Bound states of a network with five attractive vertices and three leads

The wires are AD, BC, CE, CF, FI, HJ, JK, JL of length 1; AB, EG, GH, KL of length 2. Half-infinite leads start at A, E and F. A continuous ψ has the energy ∫ψ′² + Σαψ(vertex)², with α = −1 at I, K and L; α = −1/2 at B and H; α = 0 at A and J; α = 1 at E, F and G; α = 2 at D; α = 3 at C. Count the levels λ = −κ² below the continuum, and bound them.

Bounds on λ and κ are rounded outwards (lower ones down, upper ones up), and for the supersolution κ coth κℓ is rounded down and κ/sinh κℓ up. Percentages and factors come from the printed bounds, and are rounded up.

For given vertex values, named after the vertices, the least energy is approached with ψ linear on the wires and nearly constant on the leads:

3A²/2 + B² + 6C² + 3D² + 5E²/2 + 3F² + 2G² + H² + 3J² + K²/2 + L²/2 − AB − 2AD − 2BC − 2CE − 2CF − EG − 2FI − GH − 2HJ − 2JK − 2JL − KL
= 3(D − A/3)² + (7/6)(A − 3B/7)² + (11/14)(B − 14C/11)² + (52/11)(C − 11E/52 − 11F/52)² + (119/52)(E − 11F/119 − 26G/119)² + (659/238)(F − 11G/659 − 238I/659)² − (238/659)(I + 11G/238)² + (225/119)(G − 119H/450)² + (781/900)(H − 900J/781)² + (1443/781)(J − 781K/1443 − 781L/1443)² − (119/2886)(K + 3005L/119)² + (3124/119)L².

With two negative squares, there are exactly two negative levels.

Cutting every wire at its midpoint lowers all levels, and forcing ψ = 0 at a vertex's neighbours raises the lowest. Either way, each attractive vertex is left at the centre of a star, whose κ solves one equation.

vertex | cut star | pinned star
B, H | κ[tanh(κ/2) + tanh(κ)] = 1/2, κ ≤ 0.602 | unbound: Σ1/ℓ = 3/2 ≥ 1/2
I | κ[tanh(κ/2)] = 1, κ ≤ 1.544 | unbound: Σ1/ℓ = 1 ≥ 1
K, L | κ[tanh(κ/2) + tanh(κ)] = 1, κ ≤ 0.888 | unbound: Σ1/ℓ = 3/2 ≥ 1

So λ₁ ≥ −2.39. No pinned star binds, though the network does.

For given vertex values, the least energy plus κ²∫ψ² is a quadratic form. Its matrix Q has the diagonal α + κ×(leads) + Σκ coth κℓ and the off-diagonals −κ/sinh κℓ. At κ = 0.8, (κ coth κℓ, κ/sinh κℓ) is (1.204, 0.901) for ℓ = 1; (0.867, 0.337) for ℓ = 2. Rounded down and applied to (1, 2, 3, 1, 1, 12, 1, 2, 53, 2, 3, 3), Q gives

A: 2.871×1 − 0.337×2 − 0.901×1 = 1.296
B: 1.571×2 − 0.337×1 − 0.901×3 = 0.102
C: 6.612×3 − 0.901×(2 + 1 + 12) = 6.321
D: 3.204×1 − 0.901×1 = 2.303
E: 3.871×1 − 0.901×3 − 0.337×1 = 0.831
F: 4.208×12 − 0.901×(3 + 53) = 0.04
G: 2.734×1 − 0.337×(1 + 2) = 1.723
H: 1.571×2 − 0.337×1 − 0.901×2 = 1.003
I: 0.204×53 − 0.901×12 = 0
J: 3.612×2 − 0.901×(2 + 3 + 3) = 0.016
K: 1.071×3 − 0.901×2 − 0.337×3 = 0.4
L: 1.071×3 − 0.901×2 − 0.337×3 = 0.4

Such a positive vector with no negative row (a supersolution) makes Q positive semidefinite, so λ₁ ≥ −0.64. In general Q has one negative pivot for each level below −κ². Take the pivots from A to L.

At κ = 0.793 they are 2.86, 1.52, 6.07, 2.91, 3.72, 4.06, 2.69, 1.52, 0.00058, 3.07, 0.798, 0.341, and at 0.792 the negative one is I's −0.00011, so −0.6289 ≤ λ₁ ≤ −0.6272.
At κ = 0.706 they are 2.66, 1.41, 5.88, 2.83, 3.52, 3.88, 2.55, 1.40, −0.058, 2.88, 0.661, 5.7×10⁻⁵, and at 0.705 the negative ones are I's −0.059 and L's −0.0044, so −0.4985 ≤ λ₂ ≤ −0.4970.

Against those upper bounds, κ² of the deepest cut stars overstates the binding energies by at most a factor of 3.9 and 59%, and the supersolution, with κ set just above the numerical ground state's, overstates the first by at most 2.1%.